Free energy of the spin-½ anisotropic XY model in a field on the medial bow-tie lattice with two types of bond at T = 8

The infinite medial bow-tie lattice has sites A to E in each cell (x,y). With a bare letter meaning cell 0, the bonds of type 1 are the translates of A–B, A–C, A–D(0,−1), A–E(0,−1), B–C(−1,0), B–D, C–E and D–E(−1,0); those of type 2 are the translates of B–C and D–E. Each site has Pauli matrices X, Y, Z, and H is the sum of 2 XᵢXⱼ + YᵢYⱼ over bonds of type 1, −XᵢXⱼ − (1/2) YᵢYⱼ over bonds of type 2 and −Zᵢ over sites. Bound f = −T ln tr e^(−H/T) per site.

Bounds are rounded outwards (lower ones down, upper ones up). Gaps and their scale Δ come from the printed numbers, and Δ is rounded up.

Cover the lattice with copies of a tile of N sites. The product of their Gibbs states gives Nf ≤ −T ln tr e^(−H_tile/T) + ⟨cut bonds⟩ (Gibbs–Bogoliubov). For a lower bound, put bonds related by H's symmetries in one class, and divide each coupling in the tile by the share of its class that the tiles keep. H is then the mean of that tiling's symmetric images, and as f is concave in H, Nf is at least the scaled tile's free energy.

The tile 1 = C(−1,0), 2 = E(−1,0), 3 = A, 4 = B, 5 = D has the trace e^(1.42) + e^(1.37) + e^(0.97) + e^(0.87) + e^(0.67) + … ≈ 40.346, and the cut bonds average zero, so f ≤ −5.9159. It lacks a class of bond, and so gives no lower bound.

These are the bounds from the tiles found to keep the most squared coupling, with times that leave out that search.
N | bonds kept | f ≥ | f ≤ | time
5 | 5 of 10 | – | −5.9159 | 0.02 s
10 | 14 of 20 | −6.4700 | −6.0048 | 0.8 s

Now order the sites by y, then x, then letter. Give each a shield, a few earlier sites, and let h be its bonds to earlier sites plus its field. By strong subadditivity, f is at least the mean over sites of ⟨h⟩ − T[S(site and shield) − S(shield)]. Each term alone is at least −T ln λmax(R), where R is e^(−h/T) traced over the site.
A has the earlier neighbours E(0,−1), D(0,−1), and R has eigenvalues 2.016, 2.080, 2.273, 2.337. Its shield then grows by C(−1,0), E(−1,0).
B has the earlier neighbours A, C(−1,0), and R has eigenvalues 2.016, 2.080, 2.273, 2.337. Its shield then grows by E(−1,0), D(1,−1).
C has the earlier neighbours B, A, and R has eigenvalues 2.035, 2.067, 2.163, 2.195. Its shield then grows by D(1,−1), E(1,−1).
D has the earlier neighbours B, E(−1,0), and R has eigenvalues 2.016, 2.080, 2.273, 2.337. Its shield then grows by C, D(−1,0).
E has the earlier neighbours D, C, and R has eigenvalues 2.035, 2.067, 2.163, 2.195. Its shield then grows by D(1,−1), E(1,−1).
So −(8/5) ln(2.337 × 2.337 × 2.195 × 2.337 × 2.195) gives f ≥ −6.60. The Markov entropy decomposition instead minimizes that mean over density matrices that agree wherever their images under H's symmetries overlap, with shields grown to k sites. Its gap to the best tiling's f ≤ −6.0048 is given relative to Δ = 0.625, the most that the best lower bound lets f lie below −T ln 2.
k | unknown averages | f ≥ | gap/Δ | time
2 | 49 | −6.3285 | 52% | 0.3 s
3 | 221 | −6.1970 | 31% | 0.4 s
4 | 1075 | −6.1700 | 26% | 3 s

These are some uncertified averages in the density matrices that attain those bounds.
average | k = 2 | k = 3 | k = 4
⟨XX⟩ on A, B | −0.361 | −0.313 | −0.283
⟨YY⟩ on A, B | −0.110 | −0.103 | −0.122
⟨XX⟩ on B, C(−1,0) | −0.365 | −0.309 | −0.278
⟨YY⟩ on B, C(−1,0) | −0.099 | −0.102 | −0.109
⟨XX⟩ on B, D | −0.363 | −0.293 | −0.274
⟨YY⟩ on B, D | −0.093 | −0.118 | −0.110
⟨XX⟩ on B, C | 0.340 | 0.227 | 0.212
⟨YY⟩ on B, C | 0.066 | 0.058 | 0.065
⟨Z⟩ on A | 0.103 | 0.106 | 0.107

With translations as the only lattice symmetry, k = 3 gives −6.2046. For comparison, the high-temperature series −T ln 2 − (19/4)T⁻¹ − (9/5)T⁻² + (3697/480)T⁻³ is no bound. It is set beside the bounds on f here.
T | k = 3 ≥ | tiles ≤ | series
32 | −22.333 | −22.294 | −22.331
16 | −11.401 | −11.319 | −11.392
8 | −6.197 | −6.004 | −6.152
4 | −4.149 | −3.676 | −3.952
2 | −3.797 | −2.976 | −3.249